Casimir bounds for spins 1/2 and 3/2 on an elongated square pyramid

Sites 1, 2, 3, 4 have spin s = 3/2; sites 5…9 have spin s = 1/2. H = Σ J Sᵢ·Sⱼ over 16 bonds:
J = 3 on 1–5, 1–9, 2–6, 2–9, 3–7, 3–9, 4–8, 4–9
J = 1 on 1–2, 1–4, 2–3, 3–4
J = −1 on 5–6, 5–8, 6–7, 7–8
Bound E₀, the lowest of its 8192 energies, by splitting H into solvable pieces.

Bounds are rounded outwards (lower ones down, upper ones up). Gaps, the slack and its shares come from the printed numbers.

If H is a sum of pieces, E₀ is at least the sum of their lowest eigenvalues. S(A) sums the spins on the sites A, so S(A)² = Σ s(s+1) + 2Σ Sᵢ·Sⱼ. Two such spins of sizes a and b, coupled to c (written a ⊗ b → c), have S(A)·S(B) = [c(c+1) − a(a+1) − b(b+1)]/2. Images are under the 8 symmetries generated by (2 4)(6 8) and (1 2)(3 4)(5 6)(7 8).

Minimizing each bond, E₀ ≥ −4×(3/2)×(3/2 + 1) − 8×3×(1/2)×(3/2 + 1) − 4×(1/2)×(1/2) = −46. That would need S₁·S(2,4,5,9) = −2×3.75 − 2×1.25 = −10, below its minimum −7.5.

A star is a site with some of its neighbours. A linear program shares the couplings among stars:
  0.5 S₁·S(2,4,5,9) ≥ −0.5×(3/2)×(4 + 1) = −3.75; likewise S₂·S(1,3,6,9), S₃·S(2,4,7,9) and S₄·S(1,3,8,9)
  2.5 S₉·S(1,2,3,4) ≥ −2.5×(1/2)×(6 + 1) = −8.75
  2.5 S₁·S₅ ≥ −2.5×(1/2)×(3/2 + 1) = −3.125; likewise S₂·S₆, S₃·S₇ and S₄·S₈
  −S₅·S₆ ≥ −(1/2)×(1/2) = −0.25; likewise S₅·S₈, S₆·S₇ and S₇·S₈
Pairs in several pieces get their full J: 2×0.5 = 1 on 1–2; 2.5 + 0.5 = 3 on 1–5, 1–9 (and pairs equivalent by symmetry). So E₀ ≥ −4×3.75 − 8.75 − 4×3.125 − 4×0.25 = −37.25. No weights do better: ⟨Sᵢ·Sⱼ⟩ = −2.6875 on 1–2, 1–4, 2–3, 3–4; −1.25 on 1–5, 2–6, 3–7, 4–8; −0.875 on 1–9, 2–9, 3–9, 4–9; 0.25 on 5–6, 5–8, 6–7, 7–8 obeys all such inequalities at this energy. But it makes S(1,2,9)² = 8.25 + 2×(−2.6875 − 2×0.875) = −0.625, below its minimum 0.75.

Adding triangles:
  S₉·S(1,2,3,4) ≥ −(1/2)×(6 + 1) = −3.5
  0.5 S(1,2,9)² ≥ 0.5×(1/2)×(3/2) = 0.375; likewise S(1,4,9)², S(2,3,9)² and S(3,4,9)²
  3 S₁·S₅ ≥ −3×(1/2)×(3/2 + 1) = −3.75; likewise S₂·S₆, S₃·S₇ and S₄·S₈
  −S₅·S₆ ≥ −(1/2)×(1/2) = −0.25; likewise S₅·S₈, S₆·S₇ and S₇·S₈
Pairs in several pieces get their full J: 3×1 = 3 on 1–9 (and pairs equivalent by symmetry). Subtract the squares' s(s+1) terms, 2×0.75 + 4×3.75 = 16.5. So E₀ ≥ −3.5 + 4×0.375 − 4×3.75 − 4×0.25 − 16.5 = −34.5. Bicliques such as S(1,3)·S(2,4,9) gain nothing.

S(A)², S(B)² and S(A)·S(B) commute, so mixed pieces are solvable too, bonded or not:
  (21/50) S(1,3)·S(2,6,9) + (1/200) S(1,3)² + (14/25) S(2,6,9)² is least at 3 ⊗ 3/2 → 3/2: (21/50)×(−6) + (1/200)×12 + (14/25)×(15/4) = −9/25 [4 images]
  (3/50) S₅·S(1,2,3,6) + (1/200) S(1,2,3,6)² is least at 1/2 ⊗ 3 → 5/2: (3/50)×(−2) + (1/200)×12 = −3/50 [8 images]
  −(3/25) S₅·S(2,6,8,9) + (3/200) S(2,6,8,9)² is least at 1/2 ⊗ 2 → 5/2: −(3/25)×1 + (3/200)×6 = −3/100 [8 images]
  (18/25) S₉·S(1,2,3,4) + (3/50) S(1,2,3,4)² is least at 1/2 ⊗ 3 → 5/2: (18/25)×(−2) + (3/50)×12 = −18/25
  −(1/2) S₉·S(5,6,7,8) + (3/50) S(5,6,7,8)² is least at 1/2 ⊗ 2 → 5/2: −(1/2)×1 + (3/50)×6 = −7/50
  −(9/50) S(1,5)·S(3,7) + (71/100) S(1,5)² + (71/100) S(3,7)² is least at 1 ⊗ 1 → 2: −(9/50)×1 + (71/100)×2 + (71/100)×2 = 133/50 [2 images]
  −(19/50) S₅·S(2,6,9) + (13/200) S(2,6,9)² is least at 1/2 ⊗ 1/2 → 1: −(19/50)×(1/4) + (13/200)×(3/4) = −37/800 [8 images]
  −(3/50) S₅·S₇ ≥ −(3/50)×(1/2)×(1/2) = −3/200; likewise S₆·S₈
Pairs in several pieces get their full J: 2×21/50 + 3/25 + 4×1/100 = 1 on 1–2; 3/25 + 6×1/100 − 9/50 = 0 on 1–3; 71/50 + 28/25 + 2×13/100 + 2×3/50 + 2×3/100 + 2×1/100 = 3 on 1–5; 21/50 + 3/50 + 2×1/100 − 3/25 − 19/50 = 0 on 1–6; 2×3/50 + 2×3/100 − 9/50 = 0 on 1–7; 28/25 + 18/25 + 2×21/50 + 2×13/100 + 2×3/100 = 3 on 1–9; 3/25 + 2×3/50 − 4×3/25 − 2×19/50 = −1 on 5–6; 3/25 + 4×3/100 − 3/50 − 9/50 = 0 on 5–7; 28/25 + 2×13/100 + 4×3/100 − 2×3/25 − 2×19/50 − 1/2 = 0 on 5–9 (and pairs equivalent by symmetry). Subtract the squares' s(s+1) terms, (153/25)×(15/4) + 9×(3/4) = 297/10. So E₀ ≥ −4×9/25 − 8×3/50 − 8×3/100 − 18/25 − 7/50 + 2×133/50 − 8×37/800 − 2×3/200 − 297/10 = −139/5.

Any state's mean energy bounds E₀ from above. A collinear state with 2, 4, 5, 7 down frustrates 1–9, 3–9, 5–6, 5–8, 6–7, 7–8 and gives −10×2.25 + 4×0.25 + 2×2.25 = −17. In a coupled state Sᵢ acts as gᵢS(A) (projection theorem), with g = 1 at first. Joining A to B adds the energy K times the product S(A)·S(B), where K = Σ J gᵢgⱼ over the bonds between them:
  S₃ with S₇, 3/2 ⊗ 1/2 → 1: product (2 − 3.75 − 0.75)/2 = −1.25, K = 3, energy −3.75; g scales by (3.75 − 1.25)/2 = 5/4 and −1/4.
  S₁ with S₅, 3/2 ⊗ 1/2 → 1: product (2 − 3.75 − 0.75)/2 = −1.25, K = 3, energy −3.75; g scales by (3.75 − 1.25)/2 = 5/4 and −1/4.
  S₄ with S₈, 3/2 ⊗ 1/2 → 1: product (2 − 3.75 − 0.75)/2 = −1.25, K = 3, energy −3.75; g scales by (3.75 − 1.25)/2 = 5/4 and −1/4.
  S₂ with S₆, 3/2 ⊗ 1/2 → 1: product (2 − 3.75 − 0.75)/2 = −1.25, K = 3, energy −3.75; g scales by (3.75 − 1.25)/2 = 5/4 and −1/4.
  S(2,6) with S(4,8), 1 ⊗ 1 → 2: product (6 − 2 − 2)/2 = 1, K = 0, energy 0; g scales by 1/2 and 1/2.
  S(1,5) with S(3,7), 1 ⊗ 1 → 2: product (6 − 2 − 2)/2 = 1, K = 0, energy 0; g scales by 1/2 and 1/2.
  S(1,3,5,7) with S(2,4,6,8), 2 ⊗ 2 → 1: product (2 − 6 − 6)/2 = −5, K = 4×1×(5/8)×(5/8) − 4×1×(−1/8)×(−1/8) = 1.5, energy −7.5; g scales by 1/2 and 1/2.
  S(1…8) with S₉, 1 ⊗ 1/2 → 1/2: product (0.75 − 2 − 0.75)/2 = −1, K = 4×3×(5/16) = 3.75, energy −3.75.
So E₀ ≤ −5×3.75 − 7.5 = −26.25, with S = 1/2.

method | certified E₀ | relative gap to −26.648
16 bonds | ≥ −46.000 | 73%
+ 71 stars | ≥ −37.250 | 40%
+ 4 triangles | ≥ −34.500 | 29%
+ 12 bicliques | ≥ −34.500 | 29%
34 pieces as above | ≥ −27.800 | 4.3%
best mixed pieces found (<0.1 s) | ≥ −27.729 | 4.1%
SDP, ⟨O†O⟩ ≥ 0 for O linear in the spins (9 moments, <0.1 s) | ≥ −37.096 | 39%
SDP, O quadratic (93 moments, <0.1 s) | ≥ −26.871 | 0.84%
collinear | ≤ −17.000 | 36%
coupled | ≤ −26.250 | 1.5%
diagonalization (blocks ≤ 292, <0.1 s) | −26.649 to −26.648 | 0

Uncertified ⟨Sᵢ·Sⱼ⟩, averaged over images, in the ground state (coupled state in brackets): −2.00 (−1.95) on 1–2, −1.23 (−1.25) on 1–5, −0.35 (−0.31) on 1–9, −0.08 (−0.08) on 5–6. The last split's slack, −26.648 + 27.8 = 1.152, divides among its pieces by how far their means in that state (from unrounded correlations) exceed their minima:
piece | mean | minimum | share with images
0.42 S(1,3)·S(2,6,9) + 0.005 S(1,3)² + 0.56 S(2,6,9)² | −0.289 | −0.36 | 25%
−0.38 S₅·S(2,6,9) + 0.065 S(2,6,9)² | −0.016 | −37/800 | 21%
−0.12 S₅·S(2,6,8,9) + 0.015 S(2,6,8,9)² | −0.005 | −0.03 | 17%
−0.18 S(1,5)·S(3,7) + 0.71 S(1,5)² + 0.71 S(3,7)² | 2.729 | 2.66 | 12%
−0.5 S₉·S(5,6,7,8) + 0.06 S(5,6,7,8)² | −0.037 | −0.14 | 9%
0.72 S₉·S(1,2,3,4) + 0.06 S(1,2,3,4)² | −0.632 | −0.72 | 8%
0.06 S₅·S(1,2,3,6) + 0.005 S(1,2,3,6)² | −0.0501 | −0.06 | 7%
−0.06 S₅·S₇ | −0.0080 | −0.015 | 1%

Diagonalization finds S = 1/2 for the ground state. It puts other total spins, led by 3/2, above −25.502, so at least 1.146 higher.